Is there a gap in a qubit chain with the moves 0101 ↔ 1001 and 0110 ↔ 1100?

Each site of an infinite chain has the states |0⟩, |1⟩, and H = Σhᵢ, where hᵢ acts on 4 consecutive sites as P₁ + 2P₂, with orthogonal projectors on
P₁: 2|0101⟩ − 3|1001⟩
P₂: |0110⟩ − |1100⟩
Bound Δ, the infimum of the positive spectrum over all finite defects and domain walls between zero-energy states.

All bounds are rounded outwards (lower ones down, upper ones up).

The moves conserve the count N(1). Up to period 3, the repeating patterns on which no term acts are 0 and 1.

On 5 sites, h₁+h₂ splits the strings on which it acts into connected classes:
00101 01001 (and 2 more with this spectrum): [[4,−6], [−6,9]]/13, eigenvalues 0, 1
00110 01100 11000: [[1,−1,0], [−1,2,−1], [0,−1,1]], eigenvalues 0, 1, 3
01101 10101 11001: [[13,0,−13], [0,4,−6], [−13,−6,22]]/13, characteristic polynomial x(13x² − 39x + 17), eigenvalues 0, (39 − 7√13)/26, (39 + 7√13)/26
10110 11100: [[1,−1], [−1,1]], eigenvalues 0, 2

On 7 sites, h₁+h₂+h₃+h₄ has these lowest classes:
the 9 strings connected to 0001101: eigenvalues 0, 0.0962, 0.270, 0.605, 0.764, …
the 9 strings connected to 0010110: characteristic polynomial x(169x⁸ − 2366x⁷ + 13351x⁶ − 39039x⁵ + 63274x⁴ − 56347x³ + 25724x² − 5217x + 334), eigenvalues 0, 0.114, 0.324, 0.646, 1.35, …
0011010 0101010 0110010 1001010 1010010 1100010 (and 1 more with this spectrum): [[13,0,−13,0,0,0], [0,8,−6,−6,0,0], [−13,−6,35,0,0,−13], [0,−6,0,13,−6,0], [0,0,0,−6,9,0], [0,0,−13,0,0,13]]/13, characteristic polynomial x(x − 1)(2197x⁴ − 13182x³ + 22646x² − 13182x + 2169), eigenvalues 0, 0.274, 0.679, 1, 1.50, …
the 9 strings connected to 0101101: eigenvalues 0.00632, 0.333, 0.384, 0.701, …
0110110 0111100 1010110 1011100 1100110 1101100 1111000: [[26,−13,0,0,−13,0,0], [−13,13,0,0,0,0,0], [0,0,17,−13,−6,0,0], [0,0,−13,13,0,0,0], [−13,0,−6,0,35,−13,0], [0,0,0,0,−13,26,−13], [0,0,0,0,0,−13,13]]/13, characteristic polynomial x(x² − 3x + 1)(13x⁴ − 104x³ + 264x² − 233x + 38), eigenvalues 0, 0.208, (3 − √5)/2, 1.59, 2.21, …

Lower bounds. Let εₘ be the least nonzero level of m consecutive terms with open ends. Terms more than 3 apart commute, so their products are ≥ 0, and ‖h‖ ≤ 2. Squaring the block and adding its translates, as Knabe did, then gives Δ ≥ (mεₘ − 3² × 2)/(m − 3), which no length below makes positive. A semidefinite program also looks for a γ for which H² − γH splits into positive m-term pieces and positive distant products, so Δ ≥ γ.
m | largest matrix | εₘ ≥ | in the class of | unknowns in the program | γ | seconds
4 | 9 | 0.00632 | 0101101 | 46 | fails (≈ −1.3) | 0.04
5 | 18 | 0.00399 | 00110110 | 202 | fails (≈ −0.91) | 0.07
6 | 30 | 0.00468 | 010110110 | – | not run | 0.02
7 | 60 | 0.00377 | 0110110110 | – | not run | 0.04
8 | 103 | 0.00377 | 10110110110 | – | not run | 0.07
9 | 205 | 0.00184 | 000000110110 | – | not run | 0.2

Upper bounds. H maps a finite defect in such patterns only to other shapes and positions of it, and any positive level among these is at least Δ (z is the Bloch phase per step, tried at ±1). A search of hundreds of defects for low levels gave these examples:
- …000 10 111… and …000 100 111… form a closed class, which stays in place. On it 13H = [[4,−6], [−6,9]]. Here there is 1 zero mode, and the next level is 1.
- …111 00 111…, …111 010 111… and …111 0110 111… form a closed class, which stays in place. On it 13H = [[22,−6,−13], [−6,4,0], [−13,0,13]]. Here there is 1 zero mode, and the next level is (39 − 7√13)/26 ≤ 0.5293.
- …000 11 000… only hops, in steps of 1. On it H = 2 − z − z⁻¹. Its rank is 0 at z = 1 but 1 at z = −1. So a band rises continuously from zero, as about 1.0 times the squared change in wave number.

Hence Δ = 0, and no block of any length could give a positive bound.